Ising model on the triangular lattice, with J₁, J₂, J₄ and h

The infinite triangular lattice consists of the integer points (x, y), with metric R² = x² + xy + y². Each site has a spin σ = ±1, and H = Σ J σᵢσⱼ − Σ h σᵢ, counting each pair once, with couplings labelled by symmetry class.

class | R² | example | pairs per site
1 | 1 | (0,0) to (1,0) | 3
2 | 3 | (0,0) to (1,1) | 3
4 | 7 | (0,0) to (2,1) | 6

Bound the ground-state energy per site, E₀, for (J₁, J₂, J₄, h) = (12, −3, −5, 23), (8, 1, −1, 16), (−4, −2, 1, 1), (5, 3, −3, 14) and (5, 1, −1, 6).

With spatial averages M = ⟨σ⟩ and C = ⟨σᵢσⱼ⟩, the energy per site is E = 3J₁C₁ + 3J₂C₂ + 6J₄C₄ − hM. An inequality that holds in every state of a small cluster can be averaged over all the cluster's symmetry images. That makes it a linear constraint on these moments in any configuration, periodic or not. Below, a, b, c, … are the values on a cluster's sites, in order, and brackets give the classes of their pairs. Each step adds a constraint that the last optimum violates, and minimizes E again. The steps were picked from a wider search, with the final certificate known.

For (12, −3, −5, 23), E = −23M + 36C₁ − 9C₂ − 30C₄. Term by term, E ≥ −98 at the moments (M, C₁, C₂, C₄) = (1, −1, 1, 1).
On the pair a (0,0), b (1,0) [in class 1], L₁ = ⟨(1−a)(1−b)⟩ = 1 − 2M + C₁ ≥ 0. It was −2 at the last optimum; now linear programming gives E ≥ −75 at (0, −1, 1, 1).
On the triangle a (0,0), b (2,1), c (1,2) [bc in class 1; ab, ac in 4], ⟨(b+c−a)²⟩ = 3 + 2C₁ − 4C₄ ≥ 1, as the sum is odd, so L₂ = 1 + C₁ − 2C₄ ≥ 0. It was −2; now E ≥ −45 at (0, −1, 1, 0).
On (0,0), (1,0), (2,1) [ab in 1; bc in 2; ac in 4], (a+b−c)² ≥ 1 gives L₃ = 1 + C₁ − C₂ − C₄ ≥ 0. It was −1; now E ≥ −36 at (0, −1, 0, 0).
On (0,0), (1,0), (0,1) [all pairs in class 1], (a+b+c)² ≥ 1 gives L₄ = 1 + 3C₁ ≥ 0. It was −2; now E ≥ −98/3 at (1/3, −1/3, 1/3, 1/3).
On a (−1,−1), b (0,0), c (1,0), d (0,1) [bc, bd, cd in 1; ab in 2; ac, ad in 4], ⟨(b+c+d−a−1)²⟩ = 5 − 4M + 6C₁ − 2C₂ − 4C₄ ≥ 1, so L₅ = 2 − 2M + 3C₁ − C₂ − 2C₄ ≥ 0. It was −2/3; now E ≥ −80/3 at (1/3, −1/3, −1/3, 1/3).
On the centred triangle a (1,−1), b (−1,0), c (0,0), d (0,1) [ac, bc, cd in 1; ab, ad, bd in 2], ⟨(a+b+c+d−1)²⟩ = 5 − 8M + 6C₁ + 6C₂ ≥ 1, so L₆ = 2 − 4M + 3C₁ + 3C₂ ≥ 0. It was −4/3; now E ≥ −53/2 at (1/2, 0, 0, 1/2).
On a (0,−1), b (1,−1), c (−1,0), d (0,0), e (1,0), f (2,0), g (−1,1), k (0,1), add these lines, whose means follow the arrows:
  3f − 4(b + c + e + k) − 7(a + d + g) → −34M
  4(ad + dg) + ab + ac + bd + be + cd + cg + de + dk + ek + gk → 18C₁
  4ag + ae + bc + bk + ck + eg → 9C₂
  −3(af + fg) → −6C₄
  ak + bg + ce − 3df → 0, in a further class 3, with R² = 4
Over 2⁸ states the least sum is −17, so L₇ = 17 − 34M + 18C₁ + 9C₂ − 6C₄ ≥ 0. It was −3; now E ≥ −184/7 at (5/7, 3/7, 3/7, 5/7).
The certificate is E + 184/7 = (9/14)L₁ + (36/7)L₂ + (135/14)L₅ + (1/14)L₇, in which no term is negative. From above, a search of periodic cells suggests σ = −1 only where 2x − y ≡ 0 mod 7 (7-site √7×√7 cell). Per cell 6 of 21, 6 of 21 and 6 of 42 pairs are antiparallel, which matches the optimum, so E₀ = −184/7.
Relative to the ordering energy (a uniformly random configuration’s energy minus this one’s), 184/7, the gap went 273%, 185%, 71%, 37%, 24%, 1.4%, 0.82%, 0, and dropping one constraint reopens it to 0.30% (L₁), 22% (L₂), 24% (L₅) or 0.82% (L₇). The simpler choice of σ = +1 everywhere has moments (1, 1, 1, 1), so the certificate's nonzero term is L₇ = 4, and it lies (1/14)·4 = 2/7 above the lower bound.

For (8, 1, −1, 16), E = −16M + 24C₁ + 3C₂ − 6C₄. With L₁ to L₇, E ≥ −41/3 at (1/3, −1/3, 1/9, 1/9).
On the rhombus a (0,0), b (1,0), c (0,1), d (1,1) [ab, ac, bc, bd, cd in 1; ad in 2], ⟨(a+b+c+d−1)²⟩ = 5 − 8M + 10C₁ + 2C₂ ≥ 1, so L₈ = 2 − 4M + 5C₁ + C₂ ≥ 0. It was −8/9; now E ≥ −103/9 at (1/9, −1/3, 1/9, 1/3).
On a (0,0), b (1,0), c (2,0), d (0,1), e (1,1), f (2,1), g (0,2), k (1,2), add:
  3a − 2(b + d) − 5(c + e + f + g + k) → −26M
  4(ce + cf + ef + eg + ek + fk + gk) + bc + bd + be + de + dg → 33C₁
  4(ck + fg) + bf + bg + cd + dk − 3ae → 9C₂
  −3(af + ak) → −6C₄
  4cg + bk + df − 3(ac + ag) → 0, in class 3
Over 2⁸ states the least sum is −14, so L₉ = 14 − 26M + 33C₁ + 9C₂ − 6C₄ ≥ 0. It was −8/9; now E ≥ −11 at (1/7, −1/3, 5/21, 5/21).
On the sites of L₉, add:
  3a − (b + d) − 4(c + f + g + k) − 5e → −20M
  5(ce + ef + eg + ek) + 4(cf + fk + gk) + 2(be + de) + bc + bd + dg → 39C₁
  4(ck + fg) + bf + bg + cd + dk − 3ae → 9C₂
  −3(af + ak) → −6C₄
  4cg + bk + df − 3(ac + ag) → 0, in class 3
Over 2⁸ states the least sum is −14, so L₁₀ = 14 − 20M + 39C₁ + 9C₂ − 6C₄ ≥ 0. It was −8/7; now E ≥ −43/4 at (1/4, −1/4, 1/4, 1/4).
The certificate is E + 43/4 = (105/64)L₅ + (9/16)L₈ + (15/64)L₉ + (7/32)L₁₀. Take σ = −1 only at (0,0), (3,0), (1,1), (1,2), (3,2), (2,3), with periods (4,0), (0,4) (16-site 4×4 cell). Per cell 30 of 48, 18 of 48 and 36 of 96 pairs are antiparallel, which matches the optimum, so E₀ = −43/4.
Relative to the ordering energy, 43/4, the gap went 27%, 6.5%, 2.3%, 0, and dropping one constraint reopens it to 6.0% (L₅), 2.3% (L₈), 3.5% (L₉) or 2.3% (L₁₀). As C₁ = −1/4 + (3/64)L₅ + (3/16)L₈ − (17/192)L₉ + (7/96)L₁₀, any configuration within ε of E₀ has −1/4 − (17/45)ε ≤ C₁ ≤ −1/4 + (1/3)ε.

For (−4, −2, 1, 1), E = −M − 12C₁ − 6C₂ + 6C₄. With L₁ to L₁₀, E ≥ −25 at (1, 1, 1, −1).
On (0,0), (2,1) [in class 4], L₁₁ = ⟨(1−a)(1−b)⟩ = 1 − 2M + C₄ ≥ 0. It was −2; now E ≥ −24 at (0, 1, 1, −1).
On the sites of L₃, (a−b+c)² ≥ 1 gives L₁₂ = 1 − C₁ − C₂ + C₄ ≥ 0. It was −2; now E ≥ −13 at (1, 1, 1, 1).
The certificate is E + 13 = (1/2)L₁₁ + (11/2)L₁₂ + (13/2)(1 − C₁) + (1/2)(1 − C₂). Take σ = +1 everywhere. Per cell 0 of 3, 0 of 3 and 0 of 6 pairs are antiparallel, which matches the optimum, so E₀ = −13.
Relative to the ordering energy, 13, the gap went 92%, 85%, 0, and dropping one constraint reopens it to 85% (L₁₂). Dropping just L₁₁ costs nothing. For general couplings the multipliers are h/2 on L₁₁, (12J₄ − h)/2 on L₁₂, (h − 6J₁ − 12J₄)/2 on (1 − C₁) and (h − 6J₂ − 12J₄)/2 on (1 − C₂). Varying h alone, the proof holds for 0 ≤ h ≤ 12.

For (5, 3, −3, 14), E = −14M + 15C₁ + 9C₂ − 18C₄. With L₁ to L₁₂, E ≥ −212/11 at (7/11, 1, −9/11, 1).
On (1,0), (3,1), (0,2) [ac in 2; ab, bc in 4], (a−b+c)² ≥ 1 gives L₁₃ = 1 + C₂ − 2C₄ ≥ 0. It was −20/11; now E ≥ −1736/117 at (47/117, −5/351, −5/351, 173/351).
On a (2,−1), b (0,0), c (1,0), d (2,0), e (0,1), f (1,1), g (2,1), k (0,2), l (1,2) [ac, ad, bc, be, cd, ce, cf, df, dg, ef, ek, fg, fk, fl, gl, kl in 1; ab, af, bf, cg, ck, de, dl, el, gk in 2; ae, ag, bd, bk, cl, dk, eg in 3; ak, al, bg, bl in 4], ⟨(c+d+e+f+g+k+2l−a−b−3)²⟩ = 21 − 36M + 22C₁ + 14C₂ − 12C₄ ≥ 1, so L₁₄ = 10 − 18M + 11C₁ + 7C₂ − 6C₄ ≥ 0. It was −4/9; now E ≥ −190/13 at (9/26, −2/39, −2/39, 37/78).
On a (2,−1), b (0,0), c (1,0), d (2,0), e (0,1), f (1,1), g (2,1), k (0,2), l (1,2), add:
  −6(c + d + e + g + k + l) − 12f → −48M
  5(gl + kl) + 4(cf + df + ef + fg + fk + fl) + 2(cd + ce + dg + ek) → 42C₁
  5gk + 3ab + 2(cg + ck + de + dl + el) → 18C₂
  −3(ak + al + bg + bl) → −12C₄
  2(cl + dk + eg) − 3(ag + bk) → 0, in class 3
Over 2⁹ states the least sum is −24, so L₁₅ = 4 − 8M + 7C₁ + 3C₂ − 2C₄ ≥ 0. It was −3/13; now E ≥ −100/7 at (3/7, 1/21, 1/21, 11/21).
The certificate is E + 100/7 = (24/7)L₂ + (26/7)L₁₃ + (1/7)L₁₄ + (10/7)L₁₅. Take σ = −1 only where 2x − y ≡ 0, 2 mod 7 (7-site √7×√7 cell). Per cell 10 of 21, 10 of 21 and 10 of 42 pairs are antiparallel, which matches the optimum, so E₀ = −100/7.
Relative to the ordering energy, 100/7, the gap went 35%, 3.9%, 2.3%, 0, and dropping one constraint reopens it to 3.0% (L₂), 28% (L₁₃), 0.21% (L₁₄) or 2.3% (L₁₅). For general couplings the multipliers are (2J₁ − 19J₂ − 19J₄ + h)/7 on L₂, (J₁ + 22J₂ + J₄ − 3h)/7 on L₁₃, (3h − 8J₁ − 8J₂ − 8J₄)/14 on L₁₄ and (18J₁ + 18J₂ + 18J₄ − 5h)/14 on L₁₅. Varying J₄ alone, the proof holds for −37/9 ≤ J₄ ≤ −11/4.

For (5, 1, −1, 6), E = −6M + 15C₁ + 3C₂ − 6C₄. With L₁ to L₁₅, E ≥ −34/5 at (−1/5, −1/3, −1/3, 1/3).
On a (1,−1), b (2,−1), c (0,0), d (1,0), e (2,0), f (3,0), g (−1,1), k (0,1), l (1,1), m (2,1), o (−1,2), p (0,2), r (1,2), s (0,3), add:
  −(b + m + o + r) − 2(a + g) − 3(e + p) − 4c − 6(d + k + l) → −36M
  6(dk + dl + kl) + 5(cd + ck) + 4(ab + ac + ad + cg + de + el + gk + go + kp + lp + mr) + 3(bd + be + em + ko + lm + lr + op + pr) → 96C₁
  2(ae + bc + cl + co + er + gp + mp) + ak + dg + dp + ek → 18C₂
  −2(am + ao + bg + br + gr + mo) − 4(ap + bp + cm + cr + eg + eo) → −36C₄
  al + gl − (bm + or) → 0, in class 3
  2(cf + cs + fs) − 2(ar + bo + gm) → 0, in a further class 5, with R² = 9
Over 2¹⁴ states the least sum is −38, so L₁₆ = 19 − 18M + 48C₁ + 9C₂ − 18C₄ ≥ 0. It was −12/5; now E ≥ −230/37 at (9/37, −13/111, −13/111, 49/111).
On the sites of L₁₆, add:
  −6(a + b + e + g + o + p) − 12(c + d + k + l) → −84M
  6(ab + ac + cd + cg + ck + dk + dl + el + go + kl + lm + lp + lr + mr) + 3(ad + bd + be + de + em + gk + ko + kp + op + pr) → 114C₁
  6(bc + co) + 3(ae + ak + dg + dp + ek + er + gp + mp) → 36C₂
  −3(am + ap + bp + br + eg + eo + gr + mo) − 6(cm + cr) → −36C₄
  3(bk + do) − 3(bm + or) → 0, in class 3
  2(cf + cs + fs) − 3(ar + gm) → 0, in class 5
Over 2¹⁴ states the least sum is −50, so L₁₇ = 25 − 42M + 57C₁ + 18C₂ − 18C₄ ≥ 0. It was −72/37; now E ≥ −142/23 at (3/23, −11/69, −11/69, 29/69).
On a (1,−1), b (2,−1), c (3,−1), d (0,0), e (1,0), f (2,0), g (3,0), k (−1,1), l (0,1), m (1,1), o (2,1), p (3,1), r (−1,2), s (0,2), t (1,2), u (2,2), v (−1,3), w (0,3), β (1,3), add:
  −(a + b + c + d + g + k + p + r + u + v + w + β) − 4(e + f + l + m + o + s + t) → −40M
  4(ef + el + fo + ls + ot + st) + 3(em + fm + lm + mo + ms + mt) + 2(be + bf + de + dl + fg + go + lr + ou + rs + sw + tu + tw) + ab + ad + ae + bc + cf + cg + dk + gp + kl + kr + op + pu + rv + sv + tβ + uβ + vw + wβ → 84C₁
  af + al + bd + bg + ce + co + dr + ek + eo + es + fl + fp + ft + gu + ks + lt + lv + os + oβ + pt + rw + sβ + tv + uw − (bm + dm + gm + mr + mu + mw) → 18C₂
  −(ag + ao + ar + as + bk + bp + cd + cl + ct + cu + dv + ep + ev + fk + fβ + gβ + kt + kw + lβ + ov + ps + pw + rβ + uv) − 3(bs + bt + do + dt + eu + ew + fr + fw + gl + gs + lu + or) → −60C₄
Over 2¹⁹ states the least sum is −46, so L₁₈ = 23 − 20M + 42C₁ + 9C₂ − 30C₄ ≥ 0. It was −8/23; now E ≥ −37/6 at (1/9, −1/6, −11/54, 43/108).
On a cluster of 13 sites, optimized weights (not listed), checked on all 2¹³ states, give L₁₉ = 25 − 26M + 60C₁ + 17C₂ − 24C₄ ≥ 0. It was −49/54; now E ≥ −3846/625 at (113/625, −337/1875, −3/625, 737/1875).
The certificate is E + 3846/625 = (97/375)L₁₆ + (19/1875)L₁₇ + (17/625)L₁₈ + (9/625)L₁₉. Take σ = −1 only where x − y ≡ 0, 1 mod 4 (4-site cell). Per cell 8 of 12, 4 of 12 and 8 of 24 pairs are antiparallel, and the moments are (0, −1/3, 1/3, 1/3), so −3846/625 ≤ E₀ ≤ −6. The gap, (19/1875)·6 + (17/625)·2 + (9/625)·(8/3) = 96/625, comes from L₁₇ = 6, L₁₈ = 2 and L₁₉ = 8/3. The search did not close it.
Relative to the ordering energy, 6, the gap went 13%, 3.6%, 2.9%, 2.8%, 2.6%, and dropping one constraint widens it to 8.9% (L₁₆), 2.8% (L₁₇), 2.7% (L₁₈) or 2.8% (L₁₉). The simpler choice of σ = −1 only where y ≡ 0 mod 2 (2-site cell) has moments (0, −1/3, −1/3, −1/3), so the certificate's nonzero terms are L₁₆ = 6, L₁₇ = 6, L₁₈ = 16 and L₁₉ = 22/3, and it lies (97/375)·6 + (19/1875)·6 + (17/625)·16 + (9/625)·(22/3) = 1346/625 above the lower bound.

The searches whose results were kept took 6 s.